CH₃ torsion in 2-chloro-3-methylthiophene: the A–E splitting

The CH₃ group of 2-chloro-3-methylthiophene (SMILES Cc1ccsc1Cl) turns about its C–C bond. In cm⁻¹, on 2π-periodic functions,

H = −5.36 d²/dφ² + V, V = 50(1 − cos 3φ)/2 − 3(1 − cos 6φ)/2.

V was fitted to MP2/def2-TZVP energies along a relaxed scan, and F = 5.36 comes from the reduced moment of inertia; the rounded numbers define H.

H mixes the waves exp(imφ) only within a class of m modulo 3. Let E_A and E_E be the lowest levels for m ≡ 0 and m ≡ 1, and bound δ = E_E − E_A. All claims are about this model, not about experiment.

Bounds, including derived ones, are rounded outwards (lower ones down, upper ones up). Widths and ratios come from the printed numbers.

With c = cos 3φ, V = 22 − 25c + 3c² ≥ 0. The positive function exp(bc) has local energy Hψ/ψ = V + 48.24(bc − b²(1 − c²)). At b = 0.34 that is 16.42346 − 8.5984c + 8.576544c², least at c = 0.501, so by Barta's inequality both levels are at least 14.26.

In plane waves the diagonal is 5.36m² + 23.5, and m is coupled to m ± 3 by −12.5 and to m ± 6 by 0.75. For E_E keep the 3 waves m = −2, 1, 4, whose diagonal entries are 44.94, 28.86, 109.26. The lowest eigenvector of this block is about (0.453, 0.883, 0.121), and gives E_E ≤ 20.745.

Since V ≥ 0 and E_E ≤ 20.8, on the omitted waves H − E_E is at least the diagonal matrix 5.36m² − 20.8, which is 113.2 at m = −5, 241.84 at m = 7, 322.24 at m = −8 and 515.2 at m = 10, and larger beyond. Eliminating them (a Schur complement) therefore takes at most Σₘ H_am H_mb/(5.36m² − 20.8) from the block, as a matrix in a and b. The corners lose 12.5²/113.2 + 0.75²/322.24 = 1.3820 at m = −2 and 12.5²/241.84 + 0.75²/515.2 = 0.64718 at m = 4; the off-diagonal entries beside them lose −0.0828 and −0.0388, and the diagonal loses 0.00729 at m = 1. With 20.511 subtracted from its diagonal, the lowered block has the positive pivots 23.05, 1.652, 0.057. So E_E ≥ 20.511.

Keeping more waves of least |m| in each class gives:

waves | E_A | E_E | δ | width/final δ | time
1 | [10, 24] | ≤ 28.9 | no bound | – | 2 ms
3 | [17.7406, 17.7874] | [20.511, 20.745] | [2.72, 3.01] | 0.10 | 7 ms
5 | [17.746354, 17.746362] | [20.553437, 20.553490] | [2.807075, 2.807136] | 2.2×10⁻⁵ | 20 ms

With 1 wave the omitted floor, 21.44 at |m| = 2, is not above the rounded upper bound 28.9, so E_E has no Schur bound. Barta's bound misses E_A by 3.5, or 1.2 times δ, and the Schur bound overtakes it with 3 waves. The two levels' brackets separate with 3 waves. For 2-chloro-3-methylthiophene the splitting is 84.153 to 84.156 GHz, 0.524 of the free rotor's value 5.36 cm⁻¹.

Changing one thing at a time:

change | waves | E_A | δ | lower end/2.807075
CD₃ (F = 2.72) | 7 | [14.178, 14.179] | [0.5557, 0.5558] | 0.198
CT₃ (F = 1.83) | 7 | [12.003, 12.004] | [0.1571, 0.1572] | 0.0560
cos 6φ term dropped | 7 | [19.138, 19.139] | [2.77031, 2.77032] | 0.987
coefficient 50 lowered to 42 | 5 | [15.333, 15.334] | [3.268, 3.269] | 1.16
coefficient 50 raised to 57 | 7 | [19.701, 19.702] | [2.446, 2.447] | 0.871

Without the term in cos 6φ H is Mathieu's operator with q = 50/48.24 ≈ 1.03648. The deep-well formula 289.44·√(2/π)·q^(3/4)·exp(−4√q) gives 4.042, which is 1.46 times the certified 2.77031.

Gaps and ratios use the printed bounds unless stated. Intermediate decimals and uncertified values are each rounded from full precision. The final splitting is the row with 5 waves.